From DQG towards DQG+T1+T2, one inequality at a time: isoxazole (C₃H₃NO), (8e, 7o)

The model geometry is planar Cs, with these bond lengths in Å: C1–C2 1.41; C1–C3 1.36; C2–N 1.30; N–O 1.35; C3–O 1.33; C1–H1 1.07; C2–H2 1.07; C3–H3 1.07. Angles: C3–C1–C2 103°, N–C2–C1 111°, H1–C1–C2 128°, H2–C2–C1 129°, H3–C3–C1 133°. H is the Coulomb Hamiltonian of 8 electrons in the 7 natural orbitals of a ¹A′ CASSCF/cc-pVDZ solution, with 14 inner orbitals (14 a′) kept full. This finite model is defined by its integrals in double precision, and its lower bounds say nothing about the continuum.

Orbitals (Cs labels; main atomic weights):
1 (a″): π(N–O, C3–O); O 2p 84%, C3 2p 8%
2 (a′): σ(C1–C3); C1 2p 39%, C3 2p 35%
3 (a″): π(C–C); C1 2p 47%, C2 2p 28%
4 (a″): π(C2–N); N 2p 47%, C3 2p 23%
5 (a″): π*(C–N, N–O, C–O); N 2p 36%, C2 2p 27%, C3 2p 23%
6 (a″): π*(C–C); C1 2p 42%, C3 2p 27%
7 (a′): σ*(C1–C3); C1 2p 29%, C3 2p 24%, C3 2s 24%

The determinant Φ with occupations |2222000⟩ lies at −244.6052 hartree. E is H's lowest singlet eigenvalue, in millihartree (mEh) from there, and −E will be called the correlation energy. Starting from the DQG lower bound, how much does each short violated inequality of type T1 or T2 buy?

Energy bounds are rounded outwards (lower ones down, upper ones up). The gaps and percentages that follow come from the printed numbers.

⟨H⟩ is linear in the one- and two-electron density matrices (the moments), so its minimum under conditions that every state obeys is a lower bound, here certified in interval arithmetic. The minimizing moments are called the optimum. With annihilators a, occupations n = a†a and their total N, ⟨B†B⟩ ≥ 0 for any linear combination B of monomials aa (D), a†a† (Q) or a†a (G). For aaa (T1) or a†aa (T2), the three-electron terms cancel in ⟨B†B + BB†⟩ ≥ 0. The moments are spin-invariant, and obey the sum rules ⟨X(N − 8)⟩ = ⟨XS_z⟩ = 0 for X = 1 or a†a.

Full CI (260 ¹A′ functions) gives a state Ψ with the leading weights |2222000⟩ 0.920, |2220200⟩ 0.028, |2211110⟩ 0.017, |2202020⟩ 0.0078, |2112011⟩ 0.0040, |2022002⟩ 0.0035 and occupations 1.994, 1.982, 1.950, 1.909, 0.092, 0.054, 0.018. Ψ proves E ≤ −84.966 and is numerically exact, so a lower bound's gap to that is its own slack. DQG gives E ≥ −91.88, a gap of 8.1% of the correlation energy, and DQG+T1+T2 gives E ≥ −85.167 (0.24%, in 1.5 s). Each step below finds a few monomials that expose a violation in the last optimum, imposes the condition on all their combinations (a small block of its matrix), and minimizes again. Progress is given as a share of the way from DQG to DQG+T1+T2. Moments are uncertified, and those of the DQG optimum include the occupations 1.991, 1.980, 1.943, 1.904, 0.100, 0.061, 0.020.

Step 1. The optimum violates T1 on orbitals 2 [σ(C1–C3)], 5 [π*(C–N, N–O, C–O)], 6 [π*(C–C)] and 7 [σ*(C1–C3)]. Take B₁ = a₇↑a₆↑a₂↑ and B₂ = a₇↑a₅↑a₂↑ (braces are anticommutators).
rounded mean of | Ψ | DQG
{B₁†, B₁} = n₂↑n₆↑n₇↑ + (1−n₂↑)(1−n₆↑)(1−n₇↑) = 1 − n₂↑ − n₆↑ − n₇↑ + n₂↑n₆↑ + n₂↑n₇↑ + n₆↑n₇↑ | 0.0002 | 0.0002
{B₂†, B₂} = n₂↑n₅↑n₇↑ + (1−n₂↑)(1−n₅↑)(1−n₇↑) | 0.0005 | −0.0002
{B₁†, B₂} = [n₂↑n₇↑ − (1−n₂↑)(1−n₇↑)]a†₆↑a₅↑ = −(1 − n₂↑ − n₇↑)a†₆↑a₅↑ | −0.0003 | −0.0013
The last column's −0.0002 for B₂ is already impossible, and the cross term makes it worse. For B = B₁ + B₂, ⟨B†B + BB†⟩ = 0.0002 − 0.0002 − 2×0.0013 = −0.0026, against 0.0001 in Ψ. Then E ≥ −91.74, up by 0.14, and 2.1% of the way.

Step 2. The optimum violates T1 on orbitals 3 [π(C–C)], 5 [π*(C–N, N–O, C–O)] and 6 [π*(C–C)]. Take B₁ = a₅↓a₅↑a₃↑, B₂ = a₆↑a₅↑a₃↓ and B₃ = a₆↓a₆↑a₃↑.
rounded mean of | Ψ | after step 1
{B₁†, B₁} = n₃↑n₅↑n₅↓ + (1−n₃↑)(1−n₅↑)(1−n₅↓) = 1 − n₃↑ − n₅↑ − n₅↓ + n₃↑n₅↑ + n₃↑n₅↓ + n₅↑n₅↓ | 0.0411 | 0.0406
{B₂†, B₂} = n₃↓n₅↑n₆↑ + (1−n₃↓)(1−n₅↑)(1−n₆↑) | 0.0059 | 0.0060
{B₃†, B₃} = n₃↑n₆↑n₆↓ + (1−n₃↑)(1−n₆↑)(1−n₆↓) | 0.0076 | 0.0041
{B₁†, B₂} = [n₅↑ + (1−n₅↑)]a†₃↑a†₅↓a₆↑a₃↓ = a†₃↑a†₅↓a₆↑a₃↓ | −0.0030 | −0.0035
{B₁†, B₃} = [n₃↑ + (1−n₃↑)]a†₅↑a†₅↓a₆↓a₆↑ = a†₅↑a†₅↓a₆↓a₆↑ | 0.0120 | 0.0139
{B₂†, B₃} = −[n₆↑ + (1−n₆↑)]a†₃↓a†₅↑a₆↓a₃↑ = −a†₃↓a†₅↑a₆↓a₃↑ | 0.0030 | 0.0035
For B = B₁ + B₂ − 2B₃, the last column gives ⟨B†B + BB†⟩ = 0.0406 + 0.0060 + 4×0.0041 − 2×0.0035 − 4×0.0139 − 4×0.0035 = −0.0136, against 0.0114 in Ψ. Then E ≥ −91.65, up by 0.09, and 3.4% of the way.

Step 3. The optimum violates T2 on orbitals 2 [σ(C1–C3)], 5 [π*(C–N, N–O, C–O)], 6 [π*(C–C)] and 7 [σ*(C1–C3)]. Take B₁ = a†₅↓a₇↑a₂↑ and B₂ = a†₆↓a₇↑a₂↑.
rounded mean of | Ψ | after step 2
{B₁†, B₁} = n₂↑(1−n₅↓)n₇↑ + (1−n₂↑)n₅↓(1−n₇↑) = n₅↓ − n₂↑n₅↓ + n₂↑n₇↑ − n₅↓n₇↑ | 0.0006 | 0.0002
{B₂†, B₂} = n₂↑(1−n₆↓)n₇↑ + (1−n₂↑)n₆↓(1−n₇↑) | 0.0005 | −0.0002
{B₁†, B₂} = −[n₂↑n₇↑ − (1−n₂↑)(1−n₇↑)]a†₆↓a₅↓ = (1 − n₂↑ − n₇↑)a†₆↓a₅↓ | −0.0001 | −0.0012
The last column's −0.0002 for B₂ is already impossible, and the cross term makes it worse. For B = B₁ + B₂, ⟨B†B + BB†⟩ = 0.0002 − 0.0002 − 2×0.0012 = −0.0024, against 0.0009 in Ψ. Then E ≥ −91.52, up by 0.13, and 5.4% of the way.

Step 4. The optimum violates T1 on orbitals 2 [σ(C1–C3)], 6 [π*(C–C)] and 7 [σ*(C1–C3)]. Take B₁ = a₇↑a₆↑a₂↓ and B₂ = a₇↑a₆↓a₂↑.
rounded mean of | Ψ | after step 3
{B₁†, B₁} = n₂↓n₆↑n₇↑ + (1−n₂↓)(1−n₆↑)(1−n₇↑) = 1 − n₂↓ − n₆↑ − n₇↑ + n₂↓n₆↑ + n₂↓n₇↑ + n₆↑n₇↑ | 0.0028 | 0.0017
{B₂†, B₂} = n₂↑n₆↓n₇↑ + (1−n₂↑)(1−n₆↓)(1−n₇↑) | 0.0009 | 0.0003
{B₁†, B₂} = [n₇↑ + (1−n₇↑)]a†₂↓a†₆↑a₆↓a₂↑ = a†₂↓a†₆↑a₆↓a₂↑ | 0.0011 | 0.0023
In the last column the cross term's size exceeds the Cauchy–Schwarz limit √(0.0017×0.0003) = 0.0007. For B = B₁ − B₂, ⟨B†B + BB†⟩ = 0.0017 + 0.0003 − 2×0.0023 = −0.0026, against 0.0015 in Ψ. Then E ≥ −91.47, up by 0.05, and 6.1% of the way.

Step 5. The optimum violates T2 on orbitals 3 [π(C–C)], 4 [π(C2–N)] and 5 [π*(C–N, N–O, C–O)]. Take B₁ = a†₄↓a₅↑a₃↑ and B₂ = a†₃↓a₅↑a₄↑.
rounded mean of | Ψ | after step 4
{B₁†, B₁} = n₃↑(1−n₄↓)n₅↑ + (1−n₃↑)n₄↓(1−n₅↑) = n₄↓ − n₃↑n₄↓ + n₃↑n₅↑ − n₄↓n₅↑ | 0.0390 | 0.0389
{B₂†, B₂} = (1−n₃↓)n₄↑n₅↑ + n₃↓(1−n₄↑)(1−n₅↑) | 0.0073 | 0.0053
{B₁†, B₂} = −[n₅↑ + (1−n₅↑)]a†₃↑a†₃↓a₄↓a₄↑ = −a†₃↑a†₃↓a₄↓a₄↑ | −0.0123 | −0.0160
In the last column the cross term's size exceeds the Cauchy–Schwarz limit √(0.0389×0.0053) = 0.0144. For B = B₁ + 2B₂, ⟨B†B + BB†⟩ = 0.0389 + 4×0.0053 − 4×0.0160 = −0.0039, against 0.0190 in Ψ. Then E ≥ −91.46, up by 0.01, and 6.3% of the way.

Step 6. The optimum violates T1 on orbitals 2 [σ(C1–C3)], 3 [π(C–C)], 4 [π(C2–N)] and 7 [σ*(C1–C3)]. Take B₁ = a₇↑a₄↑a₂↑ and B₂ = a₇↑a₃↑a₂↑.
rounded mean of | Ψ | after step 5
{B₁†, B₁} = n₂↑n₄↑n₇↑ + (1−n₂↑)(1−n₄↑)(1−n₇↑) = 1 − n₂↑ − n₄↑ − n₇↑ + n₂↑n₄↑ + n₂↑n₇↑ + n₄↑n₇↑ | 0.0005 | 0.0004
{B₂†, B₂} = n₂↑n₃↑n₇↑ + (1−n₂↑)(1−n₃↑)(1−n₇↑) | 0.0003 | −0.0002
{B₁†, B₂} = [n₂↑n₇↑ − (1−n₂↑)(1−n₇↑)]a†₄↑a₃↑ = −(1 − n₂↑ − n₇↑)a†₄↑a₃↑ | −0.0003 | −0.0011
The last column's −0.0002 for B₂ is already impossible, and the cross term makes it worse. For B = B₁ + B₂, ⟨B†B + BB†⟩ = 0.0004 − 0.0002 − 2×0.0011 = −0.0020, against 0.0002 in Ψ. Then E ≥ −91.29, up by 0.17, and 8.8% of the way.

Step 7. The optimum violates T2 on orbitals 3 [π(C–C)], 4 [π(C2–N)], 5 [π*(C–N, N–O, C–O)] and 6 [π*(C–C)]. Take B₁ = a†₃↓a₆↑a₄↑, B₂ = a†₃↓a₅↑a₄↑ and B₃ = a†₃↓a₅↑a₃↑.
rounded mean of | Ψ | after step 6
{B₁†, B₁} = (1−n₃↓)n₄↑n₆↑ + n₃↓(1−n₄↑)(1−n₆↑) = n₃↓ − n₃↓n₄↑ − n₃↓n₆↑ + n₄↑n₆↑ | 0.0380 | 0.0382
{B₂†, B₂} = (1−n₃↓)n₄↑n₅↑ + n₃↓(1−n₄↑)(1−n₅↑) | 0.0073 | 0.0063
{B₃†, B₃} = n₃↑(1−n₃↓)n₅↑ + (1−n₃↑)n₃↓(1−n₅↑) | 0.0068 | 0.0023
{B₁†, B₂} = [(1−n₃↓)n₄↑ − n₃↓(1−n₄↑)]a†₆↑a₅↑ = −(n₃↓ − n₄↑)a†₆↑a₅↑ | 0.0058 | 0.0041
{B₁†, B₃} = [(1−n₃↓) + n₃↓]a†₄↑a†₆↑a₅↑a₃↑ = a†₄↑a†₆↑a₅↑a₃↑ | −0.0100 | −0.0084
{B₂†, B₃} = [(1−n₃↓)n₅↑ − n₃↓(1−n₅↑)]a†₄↑a₃↑ = −(n₃↓ − n₅↑)a†₄↑a₃↑ | 0.0029 | 0.0034
For B = B₁ − 2B₂ + 3B₃, the last column gives ⟨B†B + BB†⟩ = 0.0382 + 4×0.0063 + 9×0.0023 − 4×0.0041 − 6×0.0084 − 12×0.0034 = −0.0235, against 0.0104 in Ψ. Then E ≥ −91.21, up by 0.08, and 10% of the way.

Step 8. The optimum violates T2 on orbitals 2 [σ(C1–C3)], 3 [π(C–C)], 6 [π*(C–C)] and 7 [σ*(C1–C3)]. Take B₁ = a†₆↓a₇↑a₃↑ and B₂ = a†₇↓a₇↑a₂↑.
rounded mean of | Ψ | after step 7
{B₁†, B₁} = n₃↑(1−n₆↓)n₇↑ + (1−n₃↑)n₆↓(1−n₇↑) = n₆↓ − n₃↑n₆↓ + n₃↑n₇↑ − n₆↓n₇↑ | 0.0203 | 0.0228
{B₂†, B₂} = n₂↑n₇↑(1−n₇↓) + (1−n₂↑)(1−n₇↑)n₇↓ | 0.0010 | −0.0002
{B₁†, B₂} = −[n₇↑ + (1−n₇↑)]a†₃↑a†₇↓a₆↓a₂↑ = −a†₃↑a†₇↓a₆↓a₂↑ | −0.0035 | −0.0041
The last column's −0.0002 for B₂ is already impossible, and the cross term makes it worse. For B = B₁ + 4B₂, ⟨B†B + BB†⟩ = 0.0228 − 16×0.0002 − 8×0.0041 = −0.0132, against 0.0083 in Ψ. Then E ≥ −91.09, up by 0.12, and 12% of the way.

Some later steps, taken in the same way:
step | type | the block's lowest eigenvalue | E ≥ | of the way | gap over −E
10 | T1 | −0.00081 | −90.97 | 14% | 7.1%
15 | T2 | −0.00045 | −90.77 | 17% | 6.8%
20 | T2 | −0.00033 | −90.50 | 21% | 6.5%
30 | T2 | −0.00017 | −90.17 | 25% | 6.1%
40 | T2 | −0.00041 | −90.07 | 27% | 6.0%

At step 10, withdrawing the block of step 1, 2, 3, 4, 5, 6, 7 or 8 would cost 0.43, 0.11, 0.06, 0.07, under 0.01, 0.10, 0.11 or 0.09 mEh. After step 40, the whole matrices still have an eigenvalue of −0.0047 in T1 and −0.0077 in T2.